Is there a bond in the 7hφ state of BH⁵⁺?

An electron in ℝ³ has H = −½Δ − 5/r_A − 1/r_B in atomic units, with A and B fixed R apart. In ξ = (r_A+r_B)/R and η = (r_B−r_A)/R, the level that becomes 7h in the united atom, 7hφ, has axial angular momentum m = 3, one node in ξ and 2 nodes in η. With its energy E(R), does W = E + 5/R have a well, or dip under its limit at infinite R?

Bounds are rounded outwards (lower ones down, upper ones up), with distances after "good to" rounded up. The percentage and the limit on t come from the printed numbers, and are rounded down.

5fφ, 6gφ and 7hφ never cross, so at large R they end at −1/2 (n = 5 on A), −25/72 (n = 6 on A) and −25/98 (n = 7 on A), 7hφ with parabolic numbers n₁ = 1, n₂ = 2. There W ≈ −25/98 + 4/R − 21/(10R²) + 1029/(25R³) (uncertified), which repels at long range through the charges 1 and 4 of the fragments.

With E = −2p²/R², 2r_Ar_B(H−E) is the sum of X = −∂(ξ²−1)∂ + 9/(ξ²−1) + p²(ξ²−1) − 6Rξ on ξ > 1 and Y = −∂(1−η²)∂ + 9/(1−η²) + p²(1−η²) − 4Rη on |η| < 1. X's second eigenvalue α and Y's third β grow with p and cancel at the level, so 7hφ lies above a trial energy exactly when α + β > 0 there. On Laguerre and Legendre series, X and Y are diagonal plus a sum of squares. Dropping the squares beyond a cut gives exact floors under α and β, and zeroing the coefficients beyond it gives ceilings. At R = 60, cuts at N Laguerre and L Legendre terms give:
N | L | W ≥ | W ≤ | above −25/98?
3 | 12 | −0.3919 | −0.1473 | undecided
3 | 14 | −0.3133 | −0.1679 | undecided
3 | 16 | −0.2225 | −0.1809 | yes
3 | 18 | −0.2042 | −0.1868 | yes
3 | 20 | −0.1910 | −0.1885 | yes
3 | 23 | −0.1892 | −0.1887 | yes

By the virial theorem the product RE falls as R grows, with slope −⟨−½Δ⟩. So a floor under E at R keeps W ≥ −25/98 inwards as far as (RE + 5)/(−25/98). From R = 120:
E(120) ≥ −0.264, so RW ≥ 120×(−0.264) + 5 = −26.68, good to 105.
E(105) ≥ −0.265, so RW ≥ 105×(−0.265) + 5 = −22.825, good to 90.
E(90) ≥ −0.267, so RW ≥ 90×(−0.267) + 5 = −19.03, good to 75.
E(75) ≥ −0.269, so RW ≥ 75×(−0.269) + 5 = −15.175, good to 60.
E(60) ≥ −0.273, so RW ≥ 60×(−0.273) + 5 = −11.38, good to 45.
E(45) ≥ −0.278, so RW ≥ 45×(−0.278) + 5 = −7.51, good to 30.
E(30) ≥ −0.29, so RW ≥ 30×(−0.29) + 5 = −3.7, good to 15.
E(15) ≥ −0.32, so RW ≥ 15×(−0.32) + 5 = 0.2, which isn't negative.
These 8 steps (60 ms) prove W ≥ −25/98 for all R ≤ 120. They exclude neither a well above −25/98 nor one beyond 120. The 4/R alone would allow steps of 4/(25/98) ≈ 15.7; the first is 15, and the shortest but the last 15.

At R = 60, E ≤ −0.27215 lies at least 0.017 under −25/98, which is at least 20.4% of the repulsion 5/60. Multiplying both charges by t and dividing R by t multiplies E by t² and the repulsion by t³, so 7hφ would dip under its limit for t < 0.204.